A correlation in the Ising ferromagnet on the square–hexagon–dodecagon lattice

The infinite square–hexagon–dodecagon lattice has sites A to L in each cell (x,y). The bonds are A–B, A–C, A–L(0,−1), B–D, B–K(1,−1), C–D, C–E, D–F, E–G, E–H, F–I, F–J, G–J(−1,0), G–K, H–I, H–K, I–L, J–L and their translates, where a bare letter means cell 0. Each site has a spin + or −, and δᵢⱼ is 1 for equal spins and 0 otherwise. The Boltzmann weight has a factor (5/3)^δᵢⱼ for each bond. Up to a shift of the energy's zero, that is H = −ΣJσᵢσⱼ with βJ = 0.255. Bound ⟨δᵢⱼ⟩ on sites C and D, averaged over the lattice's symmetries, in any periodic Gibbs state.

Bounds are rounded outwards (lower ones down, upper ones up), and the gaps between them come from the printed numbers.

Averaging over lattice symmetries and reversing all spins keeps a state Gibbs. In a Gibbs state any finite set of free sites has Boltzmann probabilities given its boundary (the Dobrushin–Lanford–Ruelle equations), but the boundary's distribution is unknown. So any quantity's average lies between its least and greatest conditional mean, and terms that average to zero by symmetry may be added to it first. The tables give these conditional means, with one boundary state for each distinct row of means, and in each ⟨X⟩ is the wanted average.

Let site 0 = A be free, with the boundary 1 = B, 2 = C, 3 = L(0,−1). Take X = δ₀₁.
boundary | odds +:− | X
+++ | 125:27 | 125/152
++− | 5:3 | 5/8
+−− | 3:5 | 3/8
X is least at +−−, so ⟨X⟩ ≥ 3/8. X is greatest at +++, so ⟨X⟩ ≤ 125/152.

Let sites 0 = A and 1 = B be free, with the boundary 2 = C, 3 = L(0,−1), 4 = D, 5 = K(1,−1). Take X = δ₀₁ and Y = δ₂₄. By symmetry ⟨X⟩ = ⟨Y⟩.
boundary | odds ++:+−:−+:−− | X | Y | X + (1/8)(X − Y) | X + (3/28)(X − Y)
++++ | 625:135:135:81 | 353/488 | 1 | 0.689 | 0.69372
+++− | 125:75:27:45 | 5/8 | 1 | 37/64 | 0.585
++−+ | 125:75:27:45 | 5/8 | 0 | 0.703 | 0.692
++−− | 375:625:81:375 | 375/728 | 0 | 0.579 | 0.570
X + (1/8)(X − Y) is least at +++−, so ⟨X⟩ ≥ 37/64. X + (3/28)(X − Y) is greatest at ++++, so ⟨X⟩ ≤ 0.6938.

Let sites 0 = K(1,−1), 1 = A and 2 = B be free, with the boundary 3 = G(1,−1), 4 = H(1,−1), 5 = C, 6 = L(0,−1), 7 = D. Take X = δ₀₃, Y = δ₁₂ and V = (δ₁₂ + δ₅₇)/2. By symmetry ⟨X⟩ = ⟨Y⟩ and ⟨X⟩ = ⟨V⟩.
boundary | X | Y | V | X − (13/11)(X − Y) + (5/28)(X − V) | X − (7/6)(X − Y) + (6/37)(X − V)
+++++ | 0.769 | 695/992 | 0.850 | 0.674 | 0.676
++++− | 0.722 | 0.594 | 0.297 | 0.647 | 0.642
+++−+ | 85/112 | 5/8 | 13/16 | 0.591 | 0.594
+++−− | 125/176 | 5/8 | 5/16 | 0.681 | 0.675
++−++ | 85/112 | 5/8 | 5/16 | 0.680 | 0.675
++−+− | 125/176 | 5/8 | 13/16 | 0.591 | 0.594
++−−+ | 455/608 | 165/304 | 165/608 | 0.59056 | 0.586
++−−− | 425/608 | 199/304 | 503/608 | 0.624 | 0.626
+−+++ | 61/112 | 19/28 | 47/56 | 0.650 | 0.653
+−++− | 85/176 | 25/44 | 25/88 | 0.619 | 0.615
+−+−+ | 17/32 | 5/8 | 13/16 | 0.592 | 0.595
+−+−− | 15/32 | 5/8 | 5/16 | 0.681 | 4805/7104
+−−++ | 17/32 | 5/8 | 5/16 | 0.681 | 0.676
+−−+− | 15/32 | 5/8 | 13/16 | 0.592 | 0.595
+−−−+ | 91/176 | 25/44 | 25/88 | 0.619 | 0.614
+−−−− | 51/112 | 19/28 | 47/56 | 0.651 | 0.654
X − (13/11)(X − Y) + (5/28)(X − V) is least at ++−−+, so ⟨X⟩ ≥ 0.5905. X − (7/6)(X − Y) + (6/37)(X − V) is greatest at +−+−−, so ⟨X⟩ ≤ 4805/7104.

Using every such identity gives a linear program for the boundary states' probabilities. Each row below adds one set of free sites, which replaces any that it contains. Gaps are relative to |⟨δᵢⱼ⟩ − 1/2|, the distance from random states, which is 0.133 at the last row's midpoint.
region added | unknowns | ⟨δᵢⱼ⟩ ≥ | ⟨δᵢⱼ⟩ ≤ | gap | time
each single site | 4 | 0.375 | 0.823 | 337% | 0.01 s
A, B | 6 | 0.578 | 0.694 | 87% | 0.01 s
A, C | 12 | 0.578 | 0.694 | 87% | 0.02 s
L(0,−1), A | 18 | 0.578 | 0.694 | 87% | 0.03 s
A, B, C | 14 | 0.594 | 0.672 | 59% | 0.03 s
K(1,−1), A, B | 24 | 0.611 | 0.656 | 34% | 0.04 s
A, B, C, D | 21 | 0.611 | 0.656 | 34% | 0.02 s
A, B, C, D, E | 16 | 0.627 | 0.640 | 9.8% | 0.02 s
J(0,−1), L(0,−1), G(1,−1), K(1,−1), A, B | 26 | 0.627 | 0.639 | 9.0% | 0.04 s
A, B, C, D, E, F, H | 42 | 0.6300 | 0.6361 | 4.6% | 0.08 s

In row 10, the range is [0.6231, 0.6459] from one region and its own symmetries alone, the same with identities between single sites and [0.6300, 0.6361] with those between pairs. The largest shifts, in total variation, that each neighbour alone can cause in a site's distribution sum to as much as 3×1/4 = 0.750, so Dobrushin's criterion proves the Gibbs state unique. With the weight (5/3)^(δᵢⱼ) changed to w^(δᵢⱼ), row 10 gives [0.5457, 0.5459] at w = 6/5, [0.5726, 0.5732] at w = 4/3, [0.7246, 0.7846] at w = 5/2 and [0.7966, 0.9412] at w = 4.